Frustrating spins 1/2 on a 10-site fragment of the face-centred cubic lattice

All 10 sites have spin s = 1/2. H = Σ J Sᵢ·Sⱼ over 22 bonds:
J = 2 on 1–4, 4–5, 6–7, 7–10
J = 1 on 1–2, 1–3, 2–5, 3–6, 5–8, 6–9, 8–10, 9–10
J = x on 1–5, 2–4, 3–4, 3–7, 3–8, 4–7, 4–8, 6–10, 7–8, 7–9
As x rises from 0, bound the first point x* at which the ground state's total spin changes.

Bounds are rounded outwards (lower ones down, upper ones up), and the intercepts and slopes of the states' lines are rounded up. Percentages come from the printed bounds.

Write H = A + xB. For x ≤ 0, Lieb–Mattis applies to the sublattices {1,5,6,10} and {2,3,4,7,8,9}, of spins 4×1/2 = 2 and 6×1/2 = 3, so S = 1. Let E be the lowest energy with S = 1, and F that of the other 5 sectors. Certified diagonalization (<0.1 s) gives, at x = 0:
S | multiplets | energy ≥ | slope ⟨B⟩ ≤
0 | 42 | −6.165 | 0.198
1 | 90 | −6.620 | 1.900
2 | 75 | −5.090 | 1.785
3 | 35 | −3.133 | 1.465
4 | 9 | 0.381 | 2.214
The one sector left out has energy ≥ 3.999.

Split B into solvable pieces, with S(…) summing spins:
  0.5 S(3,4,7,8)² ≥ 0
  S₁·S₅ ≥ −(1/2)×(1/2 + 1) = −0.75; likewise S₆·S₁₀
  S₂·S₄ ≥ −(1/2)×(1/2 + 1) = −0.75; likewise S₇·S₉
Subtract the squares' s(s+1) terms, 2×0.75 = 1.5. So B ≥ −2×0.75 − 2×0.75 − 1.5 = −4.5. By Weyl, F ≥ −6.165 − 4.5x while E's state at x = 0 gives E ≤ −6.619 + 1.9x, so x* ≥ 0.454/6.4 ≥ 0.0709.

E and F are concave, so they lie above their chords and below their states' lines ⟨A⟩ + x⟨B⟩. The spin holds while one of E's lines is under F's chords, and has changed once one of F's lines is under E's chords. A coarse scan first finds the spin changed at x = 0.5, so start there.
x = 0.5: E ≥ −5.768 with line −6.501 + 1.469x, and F ≥ −6.08 (S = 0) with line −6.148 + 0.138x.
  −6.619 + 1.9x minus F's chord is −0.454 at 0 and 0.411 at 0.5, so x* ≥ 0.5×0.454/0.865 ≥ 0.262.
  −6.148 + 0.138x minus E's chord is 0.472 at 0 and −0.311 at 0.5, so x* ≤ 0.5×0.472/0.783 ≤ 0.302.
x = 0.28: E ≥ −6.116 with line −6.588 + 1.691x, and F ≥ −6.114 (S = 0) with line −6.16 + 0.167x.
  [0, 0.28] is safe: at worst, at 0.28, −6.1145 < −6.1140.
  −6.588 + 1.691x minus F's chord is −0.00052 at 0.28 and 0.3375 at 0.5, so x* ≥ 0.28 + 0.22×0.00052/0.33802 ≥ 0.2803.
  −6.16 + 0.167x minus E's chord is 0.00276 at 0.28 and −0.3085 at 0.5, so x* ≤ 0.28 + 0.22×0.00276/0.31126 ≤ 0.2820.
x = 0.283: E ≥ −6.1104 with line −6.5879 + 1.6877x, and F ≥ −6.113 (S = 0) with line −6.1599 + 0.1659x.
  −6.5879 + 1.6877x minus F's chord is −0.001344 at 0.28 and 0.0027191 at 0.283, so x* ≥ 0.28 + 0.003×0.001344/0.0040631 ≥ 0.2809.
  −6.1599 + 0.1659x minus E's chord is 0.002552 at 0.28 and −0.0025503 at 0.283, so x* ≤ 0.28 + 0.003×0.002552/0.0051023 ≤ 0.2816.

So 0.2809 ≤ x* ≤ 0.2816. The width is 0.25% of the lower end, and Weyl's bound reached 25% of that end. To first order in x, S = 0 would cross at (−6.165 + 6.62)/(1.9 − 0.198) ≈ 0.267. Classical spins start to cant near 0.322. Further diagonalization finds a ground state with S = 0 at x = 0.283, 0.5, 1, 1.5, 2, 3, 5 and 10.